Band bottom of a hexagonal array of quantum dots with space group P3̄m1

A particle in the infinite continuum has H = −∇²/(4π²) + V. The cell is spanned by two unit vectors 120° apart and a perpendicular one of length 1. With centres in fractional coordinates, V = −6 in balls of radius 0.25 centred at (1/3, 2/3, 0.15) and (2/3, 1/3, 0.85); and V = 0 elsewhere. Bound its least energy E₀.

Bounds are rounded outwards (lower ones down, upper ones up), and each term in a sum's upper bound is rounded up. Percentage widths come from the printed numbers.

The balls fill f = 2×(4π/3)×0.25³/(√3/2) ≈ 0.15115 of the cell. So ⟨V⟩ ≈ −0.9069, its variance is σ² ≈ 4.619, and −6 ≤ E₀ ≤ −0.90. Wave vectors are listed in the reciprocal basis, so exp(2πi G·r) is periodic for integers G = (h, j, l), and |G|² = (4/3)[h² + hj + j² + 0.75l²]. The ground state is periodic, and every wave but the constant has kinetic energy t = |G|² ≥ 1. Temple's bound fails, since 1 − 6 doesn't exceed ⟨V⟩. Capping all those t at 1 lowers H to 1 + V minus the projector on the constant. So E is a lower bound if 1 + V − E is positive, with harmonic mean at least 1. At E = −5.18 that mean is 1/(0.15115/0.18 + 0.84885/6.18) ≈ 1.023.

The Fourier coefficients are V(G) = V f F S, where F = 3(sin x − x cos x)/x³ at x = 2π|G| × radius, and S is the mean of exp(−2πi G·r) over the centres. Let w sum |V(G)|² over a set of equivalent G, so that by Parseval the w total σ². Off the constant, H ≥ t − 6, so by the Schur complement any E below −5 with Σ w/(t − 6 − E) ≤ ⟨V⟩ − E is a lower bound. Try E = −5.21, with F and w calculated from unrounded values:

G | count | t | x | F | S | w | w/(t − 0.79) ≤
(0, 0, 1) | 2 | 1 | 1.57 | 0.774 | 0.588 | 0.3405 | 1.622
(1, 0, 0) | 6 | 4/3 | 1.81 | 0.707 | −0.5 | 0.6174 | 1.137
(1, 0, 1) | 6 | 7/3 | 2.40 | 0.531 | −0.995 | 1.3753 | 0.892
(0, 1, 1) | 6 | 7/3 | 2.40 | 0.531 | 0.407 | 0.230 | 0.150
(1, 1, 0) | 6 | 4 | 3.14 | 0.304 | 1 | 0.4559 | 0.143
(0, 0, 2) | 2 | 4 | 3.14 | 0.304 | −0.309 | 0.0145 | 0.005
(1, 1, 1) | 12 | 5 | 3.51 | 0.202 | 0.588 | 0.1385 | 0.033
(2, 0, 0) | 6 | 16/3 | 3.63 | 0.172 | −0.5 | 0.0366 | 0.009
(1, 0, 2) | 6 | 16/3 | 3.63 | 0.172 | −0.669 | 0.0655 | 0.015
(0, 1, 2) | 6 | 16/3 | 3.63 | 0.172 | 0.978 | 0.140 | 0.031

The remaining 1.205, or 26% of σ², has t ≥ 19/3 and adds at most 0.218. The total, 4.255, is under ⟨V⟩ − E ≥ 4.303, so E₀ ≥ −5.21, which is worse than −5.18.

In real space, cut out a ball of radius 0.325 around each dot, with a free (Neumann) wall, which can only lower the energy. These don't overlap, and H ≥ 0 between them. At E = −3.94 the radial solution sin(qr)/r has q ≈ 9.018, no node, and u′/u ≈ −11.35 at r = 0.25. The outer solution, with decay rate 12.472 and no slope at the wall, has the lower value −11.41 there. Joined, they make a positive u with Hu ≥ Eu, so E₀ ≥ −3.94, which is better than −5.18.

Now keep all waves below t = Λ, and write [g] for a function's matrix in them. Schur's bound subtracts ([V²] − [V]²)/(Λ − 6 − E) from [V]. Capping the kinetic energy at Λ replaces [V] by [1/(Λ + V − E)]⁻¹ − Λ + E, since a positive g is at least [1/g]⁻¹. Either way, E is a lower bound if t plus that matrix has no eigenvalue below E.

waves | Λ | Ritz (upper) | Schur | capped | width/(⟨V⟩ − E₀) | time
1 | 1 | −0.90 | −5.93 | −5.18 | 158% | 5 ms
21 | 4 | −2.69 | −5.15 | −3.99 | 48% | 7 ms
59 | 19/3 | −3.45 | −4.10 | −3.79 | 13% | 14 ms
145 | 12 | −3.57 | −3.73 | −3.69 | 4.4% | 42 ms
405 | 25 | −3.604 | −3.646 | −3.640 | 1.3% | 0.4 s
1057 | 44 | −3.610 | −3.628 | −3.626 | 0.59% | 3.4 s

So −3.626 ≤ E₀ ≤ −3.610. The table's percentages take ⟨V⟩ − E₀ as 2.7031. From 145 waves on, the width falls about as Λ^−1.6. The Ritz state has kinetic energy 1.7, and 88% of its weight in the balls, which fill 15%.

Second-order perturbation theory has Σw/t ≈ 0.341 + 0.463 + 0.589 + 0.099 + 0.114 + 0.004 + 0.028 + 0.007 + 0.012 + 0.026, plus at most 0.191. Its energy, in [−2.79, −2.58], is provably too high.

At other strengths:

V scaled by | ⟨V⟩ | capped, one wave | E₀ from 405 waves
−1 | 0.91 | 0.13 | [0.292, 0.300]
0.25 | −0.23 | −0.79 | [−0.386, −0.382]
1 | −0.91 | −5.18 | [−3.640, −3.604]
4 | −3.63 | −23.16 | [−20.99, −20.81]